How a potential on N1 polarizes the rest of uracil

Uracil, C₄H₄N₂O₂, is the planar ring NH–C(O)–NH–C(O)–CH–CH, numbered 1 to 6 in that order, with O7 on C2 and O8 on C4. The ring atoms lie on a circle in the yz plane, with z pointing from its centre to N1 and numbers increasing from +z towards +y, and outside bonds are radial. It has N1–C2 = 1.39, C2–N3 = 1.39, N3–C4 = 1.40, C4–C5 = 1.47, C5–C6 = 1.36, C6–N1 = 1.37, C2–O7 = 1.22, C4–O8 = 1.22, N–H = 1.01 and C–H = 1.09 Å. Ĥ is the Coulomb Hamiltonian of 10 π electrons (48 more are frozen) in 8 orbitals: π₁² π₂² π₃² π₄² π₅² of Hartree–Fock (RHF) in cc-pVDZ, and the 3 virtual π combinations closest to the STO-3G space. Its rounded integrals define a finite-basis problem, not the continuum one. Energies are in Eh, with totals counted from E(RHF) = −412.495 Eh. The Fock levels are π₁ −0.660 (25% on C2), π₂ −0.562 (30% on O8), π₃ −0.518 (25% on O7), π₄ −0.424 (44% on N3), π₅ −0.358 (44% on C5), π₆ 0.184 (41% on C6), π₇ 0.247 (48% on C2) and π₈ 0.386 (28% on C4). Percentages are uncertified weights of orbitals on atoms and, below, of vectors in excitations i → a of the RHF determinant (only the largest are listed).

ψ is the lowest of 1176 ¹A′ states (in Cs), with energy E₀. Let O_b be the number of π electrons on atom b, in Löwdin-orthogonalized projections of the valence STO-3G functions. Adding −εO_a to Ĥ, where a is N1, changes ⟨O_b⟩ by εR_b to first order. Bound R_b, first when b is O8. Bounds are rounded outwards. Widths are taken from the printed bounds; other table entries, intermediate steps and diagnostics use unrounded values.

As an exception, the self-response's ratio to the uncoupled one comes from the printed numbers. Its range is rounded outwards.

R_b = 2⟨f|K⁻¹|g⟩, where K = Ĥ − E₀, and f and g are the parts of O_aψ and O_bψ orthogonal to ψ. An untimed diagonalization, then verified, supplies ψ and the gap in K ⪰ Δ for each symmetry in which f has a part:
symmetry | states | lowest state | Δ | f consists of | ‖f‖ | ‖g‖ | ⟨f, g⟩
¹A′ | 1175 | 78% π₅ → π₆ | 0.317 | 9.3% π₃ → π₈ and 9.3% π₁ → π₈ | 0.4774 | 0.5576 | −0.0082

For any x and y, with residuals r = f − Kx and s = g − Ky, J = ⟨f, y⟩ + ⟨x, s⟩ is off by ⟨r|K⁻¹|s⟩. As ‖2K⁻¹ − 1/Δ‖ ≤ 1/Δ, R_b lies in 2J + (⟨r, s⟩ ± ‖r‖‖s‖)/Δ (Barnsley–Robinson). With x = y = 0 this is (−0.008214 ± 0.4774×0.5576)/0.317 ≈ [−0.87, 0.82]. Taking x = f/ω, with f's mean excitation energy ω = 0.535, and y likewise, gives −0.0627 + (−0.004017 ± 0.1271×0.1599)/0.317 ≈ [−0.14, −0.01]. Later rows make J stationary in larger spaces: the span of O_cψ over all atoms c, or excitations of the determinant. Widths are relative to the uncertified R_b = −0.0857.
x and y | dimension | ms | 2J | centre shift | ± | R_b | relative width | R_a
x = y = 0 | 0 | 10 | 0 | −0.026 | 0.84 | [−0.87, 0.82] | 1970% | [0.00, 1.44]
x ∝ f, y ∝ g | 1 | 12 | −0.063 | −0.013 | 0.064 | [−0.14, −0.01] | 152% | [0.85, 0.96]
span of all O_cψ | 7 | 12 | −0.0773 | −0.0083 | 0.0452 | [−0.131, −0.040] | 106% | [0.863, 0.952]
singles | 15 | 26 | −0.052 | −0.04 | 0.461 | [−0.56, 0.37] | 1090% | [0.68, 1.46]
up to doubles | 135 | 29 | −0.073 | −0.022 | 0.296 | [−0.40, 0.21] | 712% | [0.78, 1.30]
up to triples | 465 | 24 | −0.0838 | −0.005 | 0.0484 | [−0.138, −0.040] | 114% | [0.897, 0.972]
up to quadruples | 900 | 45 | −0.0856 | −0.0001 | 0.0095 | [−0.096, −0.076] | 23% | [0.906, 0.924]
up to quintuples | 1125 | 64 | −0.08562 | −0.00017 | 0.00081 | [−0.0866, −0.0849] | 2.0% | [0.9083, 0.9095]

The 7 vectors made from the correlated ψ give an interval 6.7 times narrower than the 135 excitations of the determinant.

For all atoms, beside the uncertified sum over uncoupled RHF orbitals:
b | bonds from N1 | ⟨f, g⟩ | uncoupled | x ∝ f, y ∝ g | span of all O_cψ | up to quintuples | first of all the trial spaces to fix the sign
N1 | 0 | 0.2279 | 0.637 | [0.85, 0.96] | [0.863, 0.952] | [0.9083, 0.9095] | x ∝ f, y ∝ g
C2 | 1 | −0.0853 | −0.170 | [−0.34, −0.22] | [−0.324, −0.232] | [−0.2796, −0.2781] | x ∝ f, y ∝ g
C6 | 1 | −0.0852 | −0.140 | [−0.32, −0.21] | [−0.302, −0.211] | [−0.25129, −0.25035] | x ∝ f, y ∝ g
N3 | 2 | 0.0004 | −0.010 | [−0.03, 0.08] | [−0.016, 0.074] | [0.0271, 0.0284] | up to quadruples
C5 | 2 | −0.0187 | −0.139 | [−0.16, −0.03] | [−0.16, −0.05] | [−0.10910, −0.10830] | x ∝ f, y ∝ g
O7 | 2 | −0.0259 | −0.107 | [−0.23, −0.10] | [−0.209, −0.126] | [−0.1679, −0.1660] | x ∝ f, y ∝ g
C4 | 3 | −0.0049 | −0.026 | [−0.10, 0.01] | [−0.093, 0.004] | [−0.0462, −0.0448] | up to triples
O8 | 4 | −0.0082 | −0.044 | [−0.14, −0.01] | [−0.131, −0.040] | [−0.0866, −0.0849] | x ∝ f, y ∝ g

Alternation of the sign with the number of bonds provably fails at C5, O7 and O8. The uncoupled estimate has the wrong sign at N3. By the best bounds on R_a, the self-response is 1.42 to 1.43 times the uncoupled one.